Bounding H² instead of H: five Pauli strings on three qubits

Each site has a spin ½ with Pauli matrices X, Y, Z, and a string is a product of these. Enclose the lowest eigenvalue E₀ of
  (a) H = −X₁Z₃ + 2X₂X₃ − 2Y₂X₃ − 2X₂Z₃ − Z₁Z₂Y₃
  (b) H = −4X₁Z₃ − 4X₂X₃ + 3Y₂X₃ − 4X₂Z₃ − Z₁Z₂Y₃

Bounds are rounded outwards (lower ones down, upper ones up). Percentages come from the rounded numbers as printed.

(a) A sum Σ aP of mutually anticommuting strings squares to Σ a², so it is at least −√(Σ a²). Splitting the terms into such groups,
  2X₂X₃ − 2Y₂X₃ − X₁Z₃ ≥ −√(4 + 4 + 1) = −3
  −2X₂Z₃ − Z₁Z₂Y₃ ≥ −3 (term by term)
and E₀ ≥ −6.

In H², only commuting pairs leave cross terms:
  2(−X₁Z₃)(−2X₂Z₃) = 4X₁X₂
  2(−X₁Z₃)(−Z₁Z₂Y₃) = −2Y₁Z₂X₃
  2(2X₂X₃)(−Z₁Z₂Y₃) = −4Z₁Y₂Z₃
  2(−2Y₂X₃)(−2X₂Z₃) = −8Z₂Y₃
  2(−2Y₂X₃)(−Z₁Z₂Y₃) = −4Z₁X₂Z₃
  2(−2X₂Z₃)(−Z₁Z₂Y₃) = −4Z₁Y₂X₃
So H² = 14 + 4X₁X₂ − 2Y₁Z₂X₃ − 4Z₁Y₂Z₃ − 8Z₂Y₃ − 4Z₁X₂Z₃ − 4Z₁Y₂X₃.

Grouping again,
  4X₁X₂ − 8Z₂Y₃ ≤ √(16 + 64) = 4√5
  −2Y₁Z₂X₃ − 4Z₁X₂Z₃ − 4Z₁Y₂Z₃ ≤ √(4 + 16 + 16) = 6
  −4Z₁Y₂X₃ ≤ 4
Thus H² ≤ 24 + 4√5 and E₀ ≥ −5.7398.

For an upper bound, start from the state with Y₂X₃ = X₂Z₃ = Z₁Z₂Y₃ = 1. With c = cos θ and s = sin θ, U = exp(iθG/2) has U†PU = cP + i·sPG if P anticommutes with G. Apply U in turn for
  G = Y₃, c₁ = 15/17, s₁ = 8/17
  G = X₁Y₂Y₃, c₂ = 15/17, s₂ = 8/17
Only products of the fixed strings have nonzero means in the starting state, so ⟨X₁Z₃⟩ = c₁s₂ = 120/289, ⟨X₂X₃⟩ = −s₁ = −8/17, ⟨Y₂X₃⟩ = c₁c₂ = 225/289, ⟨X₂Z₃⟩ = c₁ = 15/17, ⟨Z₁Z₂Y₃⟩ = 1. This gives ⟨H⟩ = −120/289 + 2·(−8/17) − 2·(225/289) − 2·(15/17) − 1 = −1641/289 ≤ −5.6782.

Hence −5.7398 ≤ E₀ ≤ −5.6782, a gap of 1.1% of the trial energy's depth below the spectrum's mean (at 0). Numerically (uncertified) E₀ ≈ −5.6845, so the lower bound has 90% of the slack.

(b) Grouping the terms,
  −4X₂X₃ + 3Y₂X₃ − 4X₁Z₃ ≥ −√(16 + 9 + 16) = −√41
  −4X₂Z₃ − Z₁Z₂Y₃ ≥ −5 (term by term)
and E₀ ≥ −5 − √41 ≥ −11.4032.

The cross terms are
  2(−4X₁Z₃)(−4X₂Z₃) = 32X₁X₂
  2(−4X₁Z₃)(−Z₁Z₂Y₃) = −8Y₁Z₂X₃
  2(−4X₂X₃)(−Z₁Z₂Y₃) = 8Z₁Y₂Z₃
  2(3Y₂X₃)(−4X₂Z₃) = 24Z₂Y₃
  2(3Y₂X₃)(−Z₁Z₂Y₃) = 6Z₁X₂Z₃
  2(−4X₂Z₃)(−Z₁Z₂Y₃) = −8Z₁Y₂X₃
So H² = 58 + 32X₁X₂ − 8Y₁Z₂X₃ + 8Z₁Y₂Z₃ + 24Z₂Y₃ + 6Z₁X₂Z₃ − 8Z₁Y₂X₃.

Grouping again,
  32X₁X₂ + 24Z₂Y₃ ≤ √(1024 + 576) = 40
  −8Y₁Z₂X₃ + 6Z₁X₂Z₃ + 8Z₁Y₂Z₃ ≤ √(64 + 36 + 64) = 2√41
  −8Z₁Y₂X₃ ≤ 8
Thus H² ≤ 106 + 2√41 and E₀ ≥ −10.8999.

For an upper bound, take the state (unnormalized, with Z = 1 on ↑):
  7|↑↑↑⟩ + 7i|↑↑↓⟩ + (6 + 3i)|↑↓↑⟩ + (3 − 6i)|↑↓↓⟩ + (3 + i)|↓↑↑⟩ + (1 − 3i)|↓↑↓⟩ + 3|↓↓↑⟩ + 3i|↓↓↓⟩ on sites 1, 2 and 3, with ⟨X₁Z₃⟩ = 78/113, ⟨X₂X₃⟩ = 48/113, ⟨X₂Z₃⟩ = 102/113, ⟨Y₂X₃⟩ = −66/113, ⟨Z₁Z₂Y₃⟩ = 1
This gives ⟨H⟩ = −4·(78/113) − 4·(48/113) + 3·(−66/113) − 4·(102/113) − 1 = −1223/113 ≤ −10.8230.

Hence −10.8999 ≤ E₀ ≤ −10.8230, a gap of 0.71% of the trial energy's depth below the spectrum's mean (at 0). Numerically E₀ ≈ −10.8489, so the lower bound has 66% of the slack.